A random-field ferromagnet on the square lattice, repeating every 30 sites

The infinite square lattice consists of the integer points (x, y), with metric R² = x² + y². Spins σ = ±1 have H = −Σ J σσ′ − Σ η σ, with bonds on the pairs at R² = 1. The couplings have periods (6,0) and (0,5). Counting x from 0 along each row, the rows y = 0 to 4 of a cell are abcdef, ghijkl, mnopqr, stuvwx, yzABCD. Two letters name a bond, which may cross into the next cell. Unless listed, J = 1 and η = 0.

Sample 1: η = −1 on e; η = 1 on y; η = −2 on m; η = 2 on v; η = −3 on b; η = 3 on h, k; η = −4 on C; η = 4 on n.
Sample 2: η = −1 on w, y; η = 1 on j, n; η = −2 on b; η = −3 on a, c, s; η = 3 on g, D; η = −4 on f, l; η = 4 on d, h, r, u, x, C.
Sample 3: η = −1 on b, f, n; η = 1 on c; η = −2 on g, h, l, m, r, w, z; η = 2 on a, y; η = −3 on d, o, q, s, B; η = 3 on j; η = −4 on p, x, C; η = 4 on e, i, t, v.
Sample 4: η = −1 on a, A; η = 1 on c, e, h, l; η = 2 on k, m, D; η = −3 on n, o, s, z, C; η = 3 on p, r; η = −4 on x, B; η = 4 on b, g, j, q, t.

Bound each sample's ground-state energy per cell, E₀, over all configurations of the infinite lattice.

Per cell, E = −S + 2W, where S is the sum of the strengths |J| and |η|, and W is that sum over the broken (positive) terms. A path of bonds between opposite fields, written [a…b], must break a bond or an end's field. If such paths are weighted so that those through each term add to at most its strength, their total weight is at most W. Those tried here repeat no letter and have at most 6 terms.

Sample 1 has S = 83. Its shortest candidates have 3 terms ([bh], [ek], [mn]), and the best weights give W ≥ 3. Breaking bh, ek, mn in every cell would pay for these, but gives [bzy] no break. Allowing up to 4, 5 terms (13, 31 candidates) gives 7, 10.
The certificate puts weight 1 on [bh], [mn], [hgm], [keC], [vBC], [vwC], [yDC], [bztn], [bcih], [edjk]. So E₀ ≥ −83 + 2·10 = −63.
Setting σ = +1 on the whole cell breaks b, e, m, C (a single letter is a field), so W = 10 and E₀ = −63. The shortest paths proved 30% of W.

Sample 2 has S = 113. Its shortest candidates have 3 terms ([ag], [bh], [cd], [fD], [gl], [lr], [sx], [wC], [wx], [yD]), and the best weights give W ≥ 9. Breaking ag, bh, cd, fD, gl, lr, sx, yD, w in every cell would pay for these, but gives [cij] no break. Allowing up to 4, 5 terms (51, 150 candidates) gives 15, 17.
The certificate puts weight 1 on [ag], [bh], [cd], [fD], [gl], [lr], [sx], [wx], [ayD], [cih], [feC], [jkl], [rms], [stu], [bzAu], [cABC], [ntzy]. So E₀ ≥ −113 + 2·17 = −79.
Setting σ = −1 only on a, b, c, f, l, s, t, y, z breaks ag, bh, cd, ci, cA, ef, fD, gl, kl, lr, ms, nt, sx, tu, yD, zA, w, so W = 17 and E₀ = −79. The shortest paths proved 53% of W.

Sample 3 has S = 128. Its shortest candidates have 3 terms ([ab], [af], [ag], [bc], [cd], [de], [dj], [eC], [ef], [hi], [io], [jp], [nt], [pv], [st], [sy], [tz], [vB], [vw], [yz]), and the best weights give W ≥ 18. Breaking ab, ag, de, dj, eC, hi, io, jp, nt, pv, st, sy, tz, vw, vB, yz, c, f in every cell would pay for these, but gives [afl] no break. Allowing up to 4, 5 terms (81, 250 candidates) gives 22, 23.
The certificate puts weight 1 on [ag], [af], [bc], [dj], [de], [eC], [hi], [io], [jp], [nt], [pv], [sy], [st], [tz], [vB], [vw], [yz], [dci], [ekq], [efl], [jkl], [ouv], [tuAB]. So E₀ ≥ −128 + 2·23 = −82.
Setting σ = +1 only on e, i, j, k, v breaks ci, de, dj, ef, eC, hi, io, jp, kl, kq, pv, uv, vw, vB, a, c, t, y, so W = 23 and E₀ = −82. The shortest paths proved 78% of W.

Sample 4 has S = 121. Its shortest candidates have 3 terms ([CD], [ab], [ag], [bz], [cA], [eC], [hn], [mn], [ms], [nt], [op], [rx], [st], [tz], [xD]), and the best weights give W ≥ 14. Breaking bz, cA, eC, hn, mn, ms, nt, op, rx, st, tz, xD, CD, a in every cell would pay for these, but gives [cio] no break. Allowing up to 4, 5 terms (66, 208 candidates) gives 19, 21.
The certificate puts weight 1 on [ag], [bz], [cA], [eC], [hn], [ms], [mn], [nt], [op], [rx], [st], [tz], [CD], [jdB], [jio], [out], [pvB], [qwx], [syD], [bayz], [lfDx]. So E₀ ≥ −121 + 2·21 = −79.
Setting σ = −1 only on n, o, s, u, v, w, x, y, z, A, B, C, D breaks ay, bz, cA, dB, eC, fD, hn, io, mn, ms, nt, op, pv, qw, rx, st, tu, tz, a, D, so W = 21 and E₀ = −79. The shortest paths proved 67% of W.

All this took 0.2 s, with the cell's paths already listed.